Adsorbed layer on the centred rectangular lattice, with a hard core, V₃, V₄ and V₅

The infinite centred rectangular lattice consists of the integer points (x, y) with x + y even, with metric R² = x² + 2y². Each site has an occupation n = 0 or 1, and H = Σ V nᵢnⱼ, counting each pair once, with couplings labelled by symmetry class. No two particles may form a pair of class 1 or 2. The particles model adatoms on the long-bridge sites of a bcc(110) face, ignoring any lower symmetry of the substrate.

class | R² | example | pairs per site
1 | 3 | (0,0) to (1,1) | 2
2 | 4 | (0,0) to (2,0) | 1
3 | 8 | (0,0) to (0,2) | 1
4 | 11 | (0,0) to (3,1) | 2
5 | 12 | (0,0) to (2,2) | 2

Bound the least energy per site E₀ at each coverage θ from 0 to close packing, for (V₃, V₄, V₅) = (10, −7, −2), (10, −1, 4), (4, 1, 2), (6, 4, 1), (5, 5, 3), (−8, 5, 2), (12, 4, −7), (5, −3, 2) and (20, 4, 17).

With spatial averages θ = ⟨n⟩ and P = ⟨nᵢnⱼ⟩, the energy per site is E = V₃P₃ + 2V₄P₄ + 2V₅P₅. An inequality that holds in every state of a small cluster can be averaged over all the cluster's symmetry images. That makes it a linear constraint on these moments in any configuration, periodic or not. Below, a, b, c, … are the values on a cluster's sites, in order, and brackets give the classes of their pairs. Coexisting domains of two structures attain the chord between their points (θ, E). Kanamori's method proves a chord to be E₀ by writing E minus the chord as a sum of nonnegative terms.

For (10, −7, −2), E = 10P₃ − 14P₄ − 4P₅. A search of periodic cells suggests these structures, with moments (θ, P₃, P₄, P₅):
I: the empty lattice; (0, 0, 0, 0); E = 0
II: particles only where 3x − y ≡ 0 mod 8 (4-site cell); (1/4, 0, 1/8, 1/8); E = −9/4
III: particles only where x ≡ 0 mod 3 (3-site cell); (1/3, 1/3, 1/3, 0); E = −4/3

On the triangle a (1,−1), b (0,0), c (3,1) [ab excluded; bc in class 4; ac in 5], the integer N = a+b−c has ⟨N⟩ = θ and ⟨N²⟩ = 3θ − 2P₄ − 2P₅, so N(N−1) ≥ 0 gives L₁ = θ − P₄ − P₅ ≥ 0.
On the triangle a (0,0), b (3,1), c (0,2) [ac in 3; ab, bc in 4], (a−b+c)(a−b+c−1) ≥ 0 gives L₂ = θ + P₃ − 2P₄ ≥ 0.
Chord I–II is exact, as E + 9θ = 4L₁ + 5L₂ + 5P₃ ≥ 0.
On the rhombus a (1,−1), b (0,0), c (2,0), d (1,1) [ab, ac, bc, bd, cd excluded; ad in 3], N = a+b+c+d has ⟨N⟩ = 4θ and ⟨N²⟩ = 4θ + 2P₃, so (N−1)(N−2) ≥ 0 gives L₃ = 1 − 4θ + P₃ ≥ 0.
Chord II–III is exact, as E − (11θ − 5) = 4L₁ + 5L₂ + 5L₃ ≥ 0.
On (0,0), (0,2) [in class 3], L₄ = ⟨b(1−a)⟩ = θ − P₃ ≥ 0.
Also 1/3 − θ = (1/3)L₃ + (1/3)L₄, so III is close-packed.

So at chemical potential μ the ground state has θ = 1/4 for −9 < μ < 11. A linear program at fixed θ also bounds E₀, starting from the range that the one-site moment leaves each term alone (Fréchet's inequalities). The table gives its bound at the θ of II and III as larger clusters are admitted, and the worst gap there, relative to |E| = 9/4 of II.

θ | 1/4 | 1/3 | gap
each term alone (Fréchet) | −9/2 | −6 | 207%
plus L on ≤ 3 sites | −9/4 | −3 | 74%
plus L on ≤ 4 sites | −9/4 | −4/3 | 0

For (10, −1, 4), E = 10P₃ − 2P₄ + 8P₅. The candidates are:
I: θ = 0, E = 0
IV: particles only where 2x + y ≡ 0 mod 5 (5-site cell); (1/5, 0, 1/10, 0); E = −1/5
II: θ = 1/4, E = 3/4
III: θ = 1/3, E = 8/3

Chord I–IV is exact, as E + θ = L₂ + 9P₃ + 8P₅ ≥ 0.
On a (0,0), b (2,0), c (1,1), d (0,2), e (2,2) [ab, ac, bc, cd, ce, de excluded; ad, be in 3; ae, bd in 5], N = a+b+c+d+e has ⟨N⟩ = 5θ and ⟨N²⟩ = 5θ + 4P₃ + 4P₅, so (N−1)(N−2) ≥ 0 gives L₅ = 1 − 5θ + 2P₃ + 2P₅ ≥ 0.
Chord IV–II is exact, as E − (19θ − 4) = L₂ + 4L₅ + P₃ ≥ 0.
Chord II–III is exact, as E − (23θ − 5) = L₂ + L₃ + 4L₅ ≥ 0.
So θ = 1/5 for −1 < μ < 19 and θ = 1/4 for 19 < μ < 23.

For (4, 1, 2), E = 4P₃ + 2P₄ + 4P₅. The candidates are:
I: θ = 0, E = 0
V: particles only where 3x − y ≡ 0 mod 12 (6-site cell); (1/6, 0, 0, 0); E = 0
IV: θ = 1/5, E = 1/5
II: θ = 1/4, E = 3/4
III: θ = 1/3, E = 2

Chord I–V is exact, as E = 4P₃ + 2P₄ + 4P₅ ≥ 0.
On a (0,0), b (2,0), c (−1,1), d (1,1), e (0,2), f (2,2) [ab, ac, ad, bd, cd, ce, de, df, ef excluded; ae, bf in 3; bc, cf in 4; af, be in 5], N = a+b+c+d+e+f has ⟨N⟩ = 6θ and ⟨N²⟩ = 6θ + 4P₃ + 4P₄ + 4P₅, so (N−1)(N−2) ≥ 0 gives L₆ = 1 − 6θ + 2P₃ + 2P₄ + 2P₅ ≥ 0.
Chord V–IV is exact, as E − (6θ − 1) = L₆ + 2P₃ + 2P₅ ≥ 0.
Chord IV–II is exact, as E − (11θ − 2) = L₅ + L₆ ≥ 0.
On a (0,0), b (2,0), c (−1,1), d (1,1), e (0,2) [ab, ac, ad, bd, cd, ce, de excluded; ae in 3; bc in 4; be in 5], N = a+b+c+d+e has ⟨N⟩ = 5θ and ⟨N²⟩ = 5θ + 2P₃ + 2P₄ + 2P₅, so (N−1)(N−2) ≥ 0 gives L₇ = 1 − 5θ + P₃ + P₄ + P₅ ≥ 0.
Chord II–III is exact, as E − (15θ − 3) = L₅ + 2L₇ ≥ 0.
So θ = 1/6 for 0 < μ < 6, θ = 1/5 for 6 < μ < 11 and θ = 1/4 for 11 < μ < 15. At θ = 1/3 the linear program's bound, with Fréchet's inequalities always kept, drops from 2 to 5/3 without L₇. No other single L matters there.

For (6, 4, 1), E = 6P₃ + 8P₄ + 2P₅. The candidates are:
I: θ = 0, E = 0
V: θ = 1/6, E = 0
VI: particles only at (0,0), with periods (2,2), (2,−2) (4-site cell); (1/4, 0, 0, 1/4); E = 1/2
III: θ = 1/3, E = 14/3

Chord I–V is exact, as E = 6P₃ + 8P₄ + 2P₅ ≥ 0.
Chord V–VI is exact, as E − (6θ − 1) = L₆ + 4P₃ + 6P₄ ≥ 0.
On (0,0), (2,0), (0,2) [ab excluded; ac in 3; bc in 5], (a+b−c)(a+b−c−1) ≥ 0 gives L₈ = θ − P₃ − P₅ ≥ 0.
Chord VI–III is exact, as E − (50θ − 12) = 4L₃ + 8L₇ + 6L₈ ≥ 0.
So θ = 1/6 for 0 < μ < 6 and θ = 1/4 for 6 < μ < 50. At θ = 1/3 the linear program's bound drops from 14/3 to 10/3 without L₇ and 8/3 without L₈. No other single L matters there.

For (5, 5, 3), E = 5P₃ + 10P₄ + 6P₅. The candidates are:
I: θ = 0, E = 0
V: θ = 1/6, E = 0
VII: particles only where x ≡ 0 mod 4 (4-site cell); (1/4, 1/4, 0, 0); E = 5/4
III: θ = 1/3, E = 5

Chord I–V is exact, as E = 5P₃ + 10P₄ + 6P₅ ≥ 0.
Chord V–VII is exact, as E − (15θ − 5/2) = (5/2)L₆ + 5P₄ + P₅ ≥ 0.
Chord VII–III is exact, as E − (45θ − 10) = L₄ + 10L₇ + 4L₈ ≥ 0.
So θ = 1/6 for 0 < μ < 15 and θ = 1/4 for 15 < μ < 45. At θ = 1/3 the linear program's bound drops from 5 to 10/3 without L₇ and 11/3 without L₈. No other single L matters there.

For (−8, 5, 2), E = −8P₃ + 10P₄ + 4P₅. The candidates are:
I: θ = 0, E = 0
VII: θ = 1/4, E = −2
III: θ = 1/3, E = 2/3

Chord I–VII is exact, as E + 8θ = 8L₄ + 10P₄ + 4P₅ ≥ 0.
Chord VII–III is exact, as E − (32θ − 10) = 12L₄ + 10L₇ + 6L₈ ≥ 0.
So θ = 1/4 for −8 < μ < 32.

For (12, 4, −7), E = 12P₃ + 8P₄ − 14P₅. The candidates are:
I: θ = 0, E = 0
VI: θ = 1/4, E = −7/2
III: θ = 1/3, E = 20/3

Chord I–VI is exact, as E + 14θ = 14L₁ + 12P₃ + 22P₄ ≥ 0.
Chord VI–III is exact, as E − (122θ − 34) = 26L₃ + 8L₇ + 22L₈ ≥ 0.
So θ = 1/4 for −14 < μ < 122. At θ = 1/3 the linear program's bound drops from 20/3 to 16/3 without L₇ and −2/3 without L₈. No other single L matters there.

For (5, −3, 2), E = 5P₃ − 6P₄ + 4P₅. The candidates are:
I: θ = 0, E = 0
IV: θ = 1/5, E = −3/5
III: θ = 1/3, E = −1/3

Chord I–IV is exact, as E + 3θ = 3L₂ + 2P₃ + 4P₅ ≥ 0.
Chord IV–III is exact, as E − (2θ − 1) = 3L₂ + L₅ + 2P₅ ≥ 0.
So θ = 1/5 for −3 < μ < 2. At θ = 1/5 the linear program's bound drops from −3/5 to −6/5 without L₂. No other single L matters there.

For (20, 4, 17), E = 20P₃ + 8P₄ + 34P₅. The candidates are:
I: θ = 0, E = 0
V: θ = 1/6, E = 0
IV: θ = 1/5, E = 4/5
III: θ = 1/3, E = 28/3

Chord I–V is exact, as E = 20P₃ + 8P₄ + 34P₅ ≥ 0.
Chord V–IV is exact, as E − (24θ − 4) = 4L₆ + 12P₃ + 26P₅ ≥ 0.
On a (1,−1), b (0,0), c (2,0), d (−1,1), e (1,1), f (0,2), g (2,2), add these lines, whose means follow the arrows:
  −a − 2(b + c + d + e + f) → −11θ
  2bf + ae → 3P₃
  2cd → 2P₄
  2(ad + cf) → 4P₅
  af − ag → 0, in a further class 7, with R² = 19
Over 20 allowed states the least sum is −2, so L₉ = 2 − 11θ + 3P₃ + 2P₄ + 4P₅ ≥ 0.
Chord IV–III is exact, as E − (64θ − 12) = 4L₅ + 4L₉ + 10P₅ ≥ 0.
So θ = 1/6 for 0 < μ < 24 and θ = 1/5 for 24 < μ < 64.

The searches whose results were kept took 0.07 s, with candidate clusters and inequalities already listed.